Three lower bounds compared for a well between two plateaus

(a) A particle on the line has H = −d²/dx² + V with V = 20 tanh⁴x − 4 tanh²x − (1/4) tanh x (ħ²/2m = 1). E₀ is its lowest energy. Bound E₀ by a solvable potential, by a factorization and by Temple's inequality.
(b) As in (a), with V = 20 tanh⁴x − 4 tanh²x − (1/2) tanh x.

Bounds are rounded outwards (lower ones down, upper ones up). Gaps, percentages and ratios of misses come from the rounded numbers as printed.

(a) Put t = tanh x ∈ (−1, 1), so that t′ = 1 − t² and V = 20t⁴ − 4t² − t/4, which tends to 65/4 on the left and 63/4 on the right.

The Rosen–Morse potential V₀ = 6t² − 2t/5 has levels eₙ = 6 − (2 − n)² − (1/25)/(2 − n)² while 2 − n > √5/5, and a continuum from 28/5. Since
  V − V₀ + 7/5 = 20t⁴ − 10t² + 3t/20 + 7/5 = 20(t² − 1/4)² + (3/20)(t + 1) ≥ 0
min–max gives E₀ ≥ 199/100 − 7/5 = 59/100.

For real W(x), integrating ‖ψ′ + Wψ‖² by parts gives H = A†A + U, with A = d/dx + W and U = V + W′ − W². As A†A ≥ 0, E₀ ≥ inf U, and a number lies under U if the difference can be written with no negative term. With W = bt³ + at, U = −b²t⁶ + (−2ab − 3b + 20)t⁴ + (−a² − a + 3b − 4)t² − t/4 + a, and inf U is largest near a = 1.55 and b = 2.24. For W = 9t³/4 + 3t/2,
  W′ = −27t⁴/4 + 21t²/4 + 3/2 and W² = 81t⁶/16 + 27t⁴/4 + 9t²/4
  U = −81t⁶/16 + 13t⁴/2 − t² − t/4 + 3/2
  U − 27/20 = −81t⁶/16 + 13t⁴/2 − t² − t/4 + 3/20 = (t − 1/3)²[(t + 1/3)²[(81/16)(t + 1)(1 − t) + 5/16] + 161/792] + (85/1584)(t − 16/15)² ≥ 0
so E₀ ≥ 27/20 = 1.35.

Let E₁ be the bottom of the rest of the spectrum. The Rosen–Morse potential V₀ = 12t² has levels eₙ = 12 − (3 − n)² while 3 − n > 0, and a continuum from 12. Since
  V − V₀ + 7/2 = 20t⁴ − 16t² − t/4 + 7/2 = 20(t² − 2/5)² + (3/10 − t/4) ≥ 0
min–max gives E₁ ≥ 8 − 7/2 = 9/2. If E₁ ≥ ρ, then (H − E₀)(H − ρ) ≥ 0, so a state of mean energy η < ρ and variance σ² gives Temple's bounds η − σ²/(ρ − η) ≤ E₀ ≤ η.

For ψ = φ = (sech x)^(5/2), (H − 5/2)ψ = (20t⁴ − 51t²/4 − t/4)φ. Averaging over the normalized φ², (n + 5)⟨tⁿ⁺¹⟩ = n⟨tⁿ⁻¹⟩, so ⟨t⟩ = 0, ⟨t²⟩ = 1/6, ⟨t³⟩ = 0, ⟨t⁴⟩ = 1/16, ⟨t⁵⟩ = 0, ⟨t⁶⟩ = 1/32 and ⟨t⁸⟩ = 7/384. Then
  (ψ, (H − 5/2)ψ) = ⟨20t⁴ − 51t²/4 − t/4⟩ = 5/4 − 17/8 = −7/8
  ‖(H − 5/2)ψ‖² = ⟨400t⁸ − 510t⁶ − 10t⁵ + 2601t⁴/16 + 51t³/8 + t²/16⟩ = 175/24 − 255/16 + 2601/256 + 1/96 = 1171/768
so η = 5/2 − 7/8 = 13/8 and σ² = 1171/768 − (7/8)² = 583/768. Thus E₀ ≥ 13/8 − (583/768)/(9/2 − 13/8) = 3005/2208 > 1.360.

So 1.360 ≤ E₀ ≤ 1.625, a gap of 14% of the zero-point energy (1.86). Numerically (uncertified) E₀ ≈ 1.5824. On the same scale the lower bounds 0.590, 1.350 and 1.360 miss it by 53%, 12% and 12%, and the upper by 2.3%.

(b) Put t = tanh x ∈ (−1, 1), so that t′ = 1 − t² and V = 20t⁴ − 4t² − t/2, which tends to 33/2 on the left and 31/2 on the right.

The Rosen–Morse potential V₀ = 15t²/4 − t/2 has levels eₙ = 15/4 − (3/2 − n)² − (1/16)/(3/2 − n)² while 3/2 − n > 1/2, and a continuum from 13/4. Since
  V − V₀ + 4/5 = 20t⁴ − 31t²/4 + 4/5 = 20(t² − 1/5)² + t²/4 ≥ 0
min–max gives E₀ ≥ 53/36 − 4/5 = 121/180.

With W = kt³ + bt + a, U = −k²t⁶ + (−2bk − 3k + 20)t⁴ − 2akt³ + (−b² − b + 3k − 4)t² − (2ab + 1/2)t + b − a², and inf U is largest near a = −0.128, b = 1.61 and k = 2.14. For W = 35t³/16 + 25t/16 − 1/8,
  W′ = −105t⁴/16 + 5t² + 25/16 and W² = 1225t⁶/256 + 875t⁴/128 − 35t³/64 + 625t²/256 − 25t/64 + 1/64
  U = −1225t⁶/256 + 845t⁴/128 + 35t³/64 − 369t²/256 − 7t/64 + 99/64
  U − 57/40 = (t − 1/3)²[(t + 1)[(t + 2/5)²(417785/81024 − 1225t/256) + (14415/54016)(t + 136/1395)²] + 1/1296] + (6961/233280 − 73t/2592) ≥ 0
so E₀ ≥ 57/40 = 1.425.

The Rosen–Morse potential V₀ = 12t² − 3t/4 has levels eₙ = 12 − (3 − n)² − (9/64)/(3 − n)² while 3 − n > √6/4, and a continuum from 45/4. Since
  V − V₀ + 7/2 = 20t⁴ − 16t² + t/4 + 7/2 = 20(t² − 2/5)² + (t/4 + 3/10) ≥ 0
min–max gives E₁ ≥ 2039/256 − 7/2 = 1143/256 > 13/3.

For ψ = φ = (sech x)^(5/2), (H − 5/2)ψ = (20t⁴ − 51t²/4 − t/2)φ. Averaging over the normalized φ², (n + 5)⟨tⁿ⁺¹⟩ = n⟨tⁿ⁻¹⟩, so ⟨t⟩ = 0, ⟨t²⟩ = 1/6, ⟨t³⟩ = 0, ⟨t⁴⟩ = 1/16, ⟨t⁵⟩ = 0, ⟨t⁶⟩ = 1/32 and ⟨t⁸⟩ = 7/384. Then
  (ψ, (H − 5/2)ψ) = ⟨20t⁴ − 51t²/4 − t/2⟩ = 5/4 − 17/8 = −7/8
  ‖(H − 5/2)ψ‖² = ⟨400t⁸ − 510t⁶ − 20t⁵ + 2601t⁴/16 + 51t³/4 + t²/4⟩ = 175/24 − 255/16 + 2601/256 + 1/24 = 1195/768
so η = 5/2 − 7/8 = 13/8 and σ² = 1195/768 − (7/8)² = 607/768. Thus E₀ ≥ 13/8 − (607/768)/(13/3 − 13/8) = 2773/2080 > 1.333.

So 1.425 ≤ E₀ ≤ 1.625, a gap of 10% of the zero-point energy (1.94). Numerically (uncertified) E₀ ≈ 1.5748. On the same scale the lower bounds 0.672, 1.425 and 1.333 miss it by 47%, 7.7% and 12%, and the upper by 2.6%. Here the factorization comes 0.2418/0.1498 ≈ 1.6 times closer than Temple's inequality.